Is Seidl's plan optimal for two electrons with a softened Coulomb repulsion?

On a continuous line, the unit cells from x = 0 to 12 have constant densities ρ = A 0.2, B 0.05, C 0.25, D 0.2, E 0.25, F 0.2, G 0.1, H 0.15, J 0.15, K 0.2, L 0.1, M 0.15. Pairs at distance d repel with w = 1/√(d² + 64). V is the least mean repulsion of any plan, a joint distribution of the 2 positions with density ρ.

Bounds on V are rounded outwards (lower ones down, upper ones up), and percentages come from the printed numbers. Numbers after “at least” are rounded down, and those after “within” up, as is the constant κ.

With ∫xρ = 11.45 and ∫x²ρ ≈ 87.87, the mean d² of a pair is at most 2(87.87 − 131.1/2) ≈ 44.6, which would need a fixed centre of mass. As w is falling and convex in d², V ≥ 0.095.

The running totals of ρ are 0.2, 0.25, 0.5, 0.7, 0.95, 1.15, 1.25, 1.4, 1.55, 1.75, 1.85, 2. Seidl's plan puts particles where they reach t and t + 1, for t uniform in (0, 1), moving linearly through
t | positions | repulsion, at the unrounded positions
0 | 0, 5.25 | 0.105
0.15 | 0.75, 6 | 0.105
0.2 | 1, 6.5 | 0.103
0.25 | 2, 7 | 0.106
0.4 | 2.6, 8 | 0.104
0.5 | 3, 8.67 | 0.102
0.55 | 3.25, 9 | 0.102
0.7 | 4, 9.75 | 0.102
0.75 | 4.2, 10 | 0.101
0.85 | 4.6, 11 | 0.098
0.95 | 5, 11.67 | 0.096
1 | 5.25, 12 | 0.096
Integrating over t gives V ≤ 0.10188160. The plan would be optimal if w were convex in d, but w is concave below d ≈ 5.66. The tangent at d = 10.18 stays under w down to 0, and using it on that stretch makes w convex and gives V ≥ 0.09830788. The two differ because neighbours come within 5.00.

A plan on cell centres becomes a continuous one, with the same distances, when all particles slide together across their cells. This one gives V ≤ 0.10078:
probability | cells | d | repulsion, rounded
0.1 | AH | 7 | 0.09407
0.1 | AJ | 8 | 0.08839
0.05 | BJ | 7 | 0.09407
0.2 | CK | 7 | 0.09407
0.05 | CL | 8 | 0.08839
0.05 | DL | 7 | 0.09407
0.15 | DM | 8 | 0.08839
0.1 | EF | 1 | 0.12403
0.1 | EG | 2 | 0.12127
0.05 | EH | 3 | 0.11704
0.05 | FF | 0 | 0.12500

For a lower bound, take any plan and round each coordinate up or down at random, independently and without bias, to a mesh of spacing h. That adds a variance of h²/6 on average, so if w″ ≤ κ the repulsion rises by at most κh²/6 for each pair. Here w″ peaks at d² = 96, and κ = 0.000396 suffices. Whatever the plan, each cell's weight goes equally to its ends, giving node occupations m. So for any potential u on the nodes, the rounded plan costs at least the mesh bound, Σmu + min(repulsion − Σu), minimized over all their configurations. For h = 1, with an optimal u rounded:
x = 0, 1, 2, 3, 4, 5, 6, 7, 8, 9, 10, 11, 12: m = 0.1, 0.125, 0.15, 0.225, 0.225, 0.225, 0.15, 0.125, 0.15, 0.175, 0.15, 0.125, 0.075; u = 0.00811, 0.01379, 0.01948, 0.02539, 0.03108, 0.03384, 0.03288, 0.02865, 0.02297, 0.01729, 0.01137, 0.00568, 0
Rounded down, Σmu is 0.043176 and the minimum is 0.057302, with particles at 2 and 9.

Finer meshes, with upper bounds from sliding plans across cells of side h (the best of which stands for V in gap/V), give
h | nodes | mesh bound | κh²/6, rounded up | V ≥ | V ≤ | gap/V | time
1 | 13 | 0.10047 | 0.00007 | 0.10040 | 0.10078 | 0.38% | 0.01 s
1/2 | 25 | 0.100561 | 0.000017 | 0.100544 | 0.100634 | 0.089% | <0.01 s
1/4 | 49 | 0.1005840 | 0.0000042 | 0.1005798 | 0.1006039 | 0.024% | 0.01 s
1/8 | 97 | 0.1005917 | 0.0000011 | 0.1005906 | 0.1005957 | 0.0051% | 0.02 s
1/16 | 193 | 0.10059304 | 0.00000026 | 0.10059278 | 0.10059411 | 0.0013% | 0.06 s
1/32 | 385 | 0.10059338 | 0.00000007 | 0.10059331 | 0.10059371 | 0.00040% | 0.2 s

In the finest mesh plan, particles come as close as 0.031, and the centre of mass has variance 1.3, against 3.0 in Seidl's. A particle's mean distance to its nearest neighbour, by its cell, is (uncertified)
cell | A | B | C | D | E | F | G | H | J | K | L | M
Seidl's plan | 5.28 | 5.25 | 5.33 | 5.74 | 6.21 | 5.61 | 5.31 | 5.20 | 5.59 | 5.76 | 6.10 | 6.59
mesh plan | 7.30 | 7.14 | 6.98 | 7.58 | 2.39 | 0.60 | 2.10 | 6.66 | 7.21 | 6.98 | 7.35 | 7.73

The best of these bounds are 0.10059331 ≤ V ≤ 0.10059371, so Seidl's plan is too high by at least 1.2%. Changing the range in w = 1/√(d² + s), and taking the better of the mesh h = 1/16 and the bounds from Seidl's plan:
s | V ≥ | V ≤ | Seidl's plan | which is
6.25 | 0.1616 | 0.1617 | 0.1617 | optimal, as the tangent at d = 3.19 leaves w unchanged at all its distances
25 | 0.132079 | 0.132085 | 0.132235 | too high by at least 0.11%
169 | 0.06938 | 0.06940 | 0.07046 | too high by at least 1.5%
576 | 0.040216 | 0.040217 | 0.040538 | too high by at least 0.79%